Anticommutation bounds for Ising bonds with mixed axes in a field on a ring of 10 with second-neighbour bonds

With Pauli matrices X, Y, Z on 10 sites, H is the sum of
XᵢXⱼ on i–j = 1–3, 1–10, 2–4, 3–5, 5–7, 6–8, 7–9, 9–10
ZᵢZⱼ on i–j = 1–2, 1–9, 2–3, 2–10, 3–4, 4–5, 4–6, 5–6, 6–7, 7–8, 8–9, 8–10
−2Zᵢ on every site
Bound its lowest eigenvalue E₀.

Bounds, including those on the stars' eigenvalues, are rounded outwards (lower ones down, upper ones up). Percentages come from the printed bounds.

The 30 terms alone give E₀ ≥ −20×1 − 10×2 = −40. If strings P anticommute in pairs, (Σ cP)² = Σ c². Split H into such groups, and add up their minima:
  X₁X₃ − 2Z₁ ≥ −√5
  X₁X₁₀ − 2Z₁₀ ≥ −√5
  X₂X₄ − 2Z₂ ≥ −√5
  X₃X₅ − 2Z₃ ≥ −√5
  X₅X₇ − 2Z₅ ≥ −√5
  X₆X₈ − 2Z₆ ≥ −√5
  X₇X₉ − 2Z₇ ≥ −√5
  X₉X₁₀ − 2Z₉ ≥ −√5
  the 14 terms left, one by one, ≥ −16
So E₀ ≥ −8×√5 − 12×1 − 2×2 ≥ −33.889.

Halving some terms between two groups does better:
  0.5X₁X₃ + Z₃Z₄ ≥ −√1.25
  0.5X₁X₃ − 2Z₁ ≥ −√4.25
  0.5X₁X₁₀ + Z₁Z₂ ≥ −√1.25
  0.5X₁X₁₀ − 2Z₁₀ ≥ −√4.25
  0.5X₂X₄ − 2Z₂ ≥ −√4.25
  0.5X₂X₄ − 2Z₄ ≥ −√4.25
  0.5X₃X₅ + Z₄Z₅ ≥ −√1.25
  0.5X₃X₅ − 2Z₃ ≥ −√4.25
  0.5X₅X₇ + Z₅Z₆ ≥ −√1.25
  0.5X₅X₇ − 2Z₅ ≥ −√4.25
  0.5X₆X₈ − 2Z₆ ≥ −√4.25
  0.5X₆X₈ − 2Z₈ ≥ −√4.25
  0.5X₇X₉ + Z₆Z₇ ≥ −√1.25
  0.5X₇X₉ − 2Z₇ ≥ −√4.25
  0.5X₉X₁₀ + Z₈Z₉ ≥ −√1.25
  0.5X₉X₁₀ − 2Z₉ ≥ −√4.25
  the 6 terms left, one by one, ≥ −6
So E₀ ≥ −6×√1.25 − 10×√4.25 − 6×1 ≥ −33.324.

Or split H into stars, each with the field on a site and half of each of its bonds. Their lowest eigenvalues are at least −3.163 for {1,3,5,7,9,10} and −3.536 for {2,4,6,8}, so E₀ ≥ −33.122.

From above, take a stabilizer state with Z₁ = Z₃ = Z₄ = Z₅ = Z₇ = Z₉ = Z₁₀ = +1 and Z₁Z₂ = Z₄Z₆ = Z₇Z₈ = −1. Then Z₂Z₃ = Z₁Z₂·Z₁·Z₃ = −1, Z₂Z₁₀ = Z₁Z₂·Z₁·Z₁₀ = −1, Z₅Z₆ = Z₄Z₆·Z₄·Z₅ = −1, Z₆Z₇ = Z₄Z₆·Z₄·Z₇ = −1, Z₈Z₉ = Z₇Z₈·Z₇·Z₉ = −1, Z₈Z₁₀ = Z₇Z₈·Z₇·Z₁₀ = −1, Z₁Z₉ = Z₁·Z₉ = +1 (frustrated), Z₃Z₄ = Z₃·Z₄ = +1 (frustrated), Z₄Z₅ = Z₄·Z₅ = +1 (frustrated), Z₂ = Z₁Z₂·Z₁ = −1 (frustrated), Z₆ = Z₄Z₆·Z₄ = −1 (frustrated) and Z₈ = Z₇Z₈·Z₇ = −1 (frustrated). The other 8 terms average 0, as each anticommutes with one of these (X₁X₃ with Z₁, X₁X₁₀ with Z₁, X₂X₄ with Z₄, X₃X₅ with Z₃, X₅X₇ with Z₅, X₆X₈ with Z₄Z₆, X₇X₉ with Z₇, X₉X₁₀ with Z₉). So E₀ ≤ −7×2 − 9×1 + 3×1 + 3×2 = −14.

Diagonalization certifies −15.20267 ≤ E₀ ≤ −15.20266. Relative to that upper bound, the groups are 119% off, the stars 118% and the stabilizer state 7.9%. A moment bound minimizes ⟨H⟩ requiring only ⟨O†O⟩ ≥ 0, for O in the span of 1 and:
  the 30 single Paulis (51 moments after symmetry): E₀ ≥ −21.209, 40% off
  the 30 terms, knowing only which anticommute (Lovász): E₀ ≥ −32.990, 117% off
  the terms, with their true products (181 moments): E₀ ≥ −16.732, 10% off
  + all strings on a site or bond (724 moments, 0.5 s): E₀ ≥ −15.379, 1.2% off
  + products of touching terms (1152 moments, 2 s): E₀ ≥ −15.250, 0.31% off
  + products of any two terms (3842 moments, 58 s): E₀ ≥ −15.20271, <0.001% off

Uncertified means of each type of term:
term | Lovász | last relaxation | a ground state
XX | −0.243 | −0.349 | −0.348
ZZ | −0.969 | −0.347 | −0.347
Z | 0.971 | 0.412 | 0.412